Three electrons on a ring with a barrier

Three electrons (ħ = m = 1) move in the continuum on a ring of circumference 16, with −8 ≤ x ≤ 8, in the potential v(x) = 0.2χ[−0.25, 0.25], where χ is 1 on its interval and 0 elsewhere. They have the softened Coulomb repulsion w(r) = 2/√(r² + 1) along the chord r = (16/π)|sin(πΔx/16)|. E is the lowest doublet without flux. What does a flux Φ of half a quantum do?

Bounds, including those on w and one-electron levels, are rounded outwards (lower ones down, upper ones up). Gaps come from the printed numbers.

The lowest one-electron levels are:
Φ | orbital | free wavenumber | energy to first order in v | certified at least
0 | 1 | 0 | 0 + 0.006 | 0.004
0 | 2, 3 | ±(1/8)π | 0.077 + 0.006 ± 0.006 | 0.077, 0.089
0 | 4, 5 | ±(1/4)π | 0.308 + 0.006 ± 0.006 | 0.308, 0.320
½ | 1, 2 | ±(1/16)π | 0.019 + 0.006 ± 0.006 | 0.019, 0.030
½ | 3, 4 | ±(3/16)π | 0.173 + 0.006 ± 0.006 | 0.173, 0.185
Dropping w gives E ≥ 2 × 0.004 + 0.077 = 0.085, and w ≥ w(16/π) ≥ 0.385 for each of three pairs raises that to 1.240.

A preliminary trial state gives E ≤ 1.7. Bazley's inequality w ≥ P[P(w + c)⁻¹P]⁻¹P − c holds for any projection P and shift c > 0. If P keeps the orbital products with energy under the cutoff 1.7 + 3c, all others stay at or above 1.7, and a finite matrix gives the bound. Projected singly, the pairs in the orbitals (1,1,2), even or odd under exchange, would trade means for harmonic means:
pair | number | ⟨w⟩ | 1/⟨1/(w + 0.1)⟩ − 0.1
(1,1) even | 1 | 0.759 | 0.599
(1,2) odd | 1.5 | 0.753 − 0.279 ≈ 0.474 | 0.451
(1,2) even | 0.5 | 0.753 + 0.279 ≈ 1.032 | 0.836
First order is about 0.085 + 0.759 + 1.5 × 0.474 + 0.5 × 1.032 ≈ 2.071. The cutoff 2 keeps 170 doublets and gives 1.688. The best trial state's main configurations in the first eight orbitals have these uncertified weights.
orbitals | energy | in that matrix's lowest state | in the best trial state
(1,1,2) | 2 × 0.004 + 0.077 = 0.085 | 0.5339 | 0.5341
(2,3,3) | 0.077 + 2 × 0.089 = 0.255 | 0.2071 | 0.2066
(1,2,5) | 0.004 + 0.077 + 0.320 = 0.401 | 0.0932 | 0.0930
(1,3,4) | 0.004 + 0.089 + 0.308 = 0.401 | 0.0921 | 0.0920
(3,4,5) | 0.089 + 0.308 + 0.320 = 0.717 | 0.0192 | 0.0194
(1,2,3) | 0.004 + 0.077 + 0.089 = 0.170 | 0.0171 | 0.0171
(2,4,4) | 0.077 + 2 × 0.308 = 0.693 | 0.0075 | 0.0075
all others | – | 0.0299 | 0.0303

Rayleigh–Ritz gives upper bounds, and gaps are relative to w's effect, 1.60.
c | cutoff | states | lower | upper | gap | time
0.1 | 2 | 170 | 1.68867 | 1.68886 | 0.012% | 40 ms
0.7 | 3.8 | 462 | 1.688768 | 1.688801 | 0.0021% | 0.11 s
2 | 7.7 | 1376 | 1.6887870 | 1.6887902 | 0.00020% | 1.0 s
At the fixed cutoff 3.8, c = 0.035 gives 1.688748, c = 0.35 gives 1.688760, c = 0.7 gives 1.688768 and c = 0.77 gives only the omitted states' 3.8 − 3 × 0.77 = 1.49. Altogether 1.6887870 ≤ E ≤ 1.6887902.

The same method encloses the other states.
state | bound without w | main orbitals and weight | lower | upper | minus E
lowest quartet at Φ = 0 | 0.170 | (1,2,3), 93% | 1.669193 | 1.669206 | [−0.0195972, −0.0195810]
lowest doublet at Φ = ½ | 0.068 | (1,1,2), 52% | 1.6701986 | 1.6702018 | [−0.0185916, −0.0185852]
lowest quartet at Φ = ½ | 0.222 | (1,2,3), 93% | 1.7181889 | 1.7181907 | [0.0293987, 0.0294037]
The flux raises the ground state by between 0.0009926 and 0.0010088. The ground state is a quartet at Φ = 0 and a doublet at Φ = ½.

Other repulsions give:
w | ground state at Φ = 0 | at Φ = ½ | shift
0.2/√(r² + 1) | doublet [0.27702, 0.27704] | doublet [0.25927, 0.25928] | [−0.01777, −0.01774]
0.5/√(r² + 1) | doublet [0.53793, 0.53800] | doublet [0.52014, 0.52021] | [−0.01786, −0.01772]
1/√(r² + 1) | quartet [0.93201, 0.93202] | doublet [0.91961, 0.91967] | [−0.01241, −0.01234]
3/√(r² + 1) | quartet [2.39317, 2.39319] | doublet [2.39753, 2.39755] | [0.00434, 0.00438]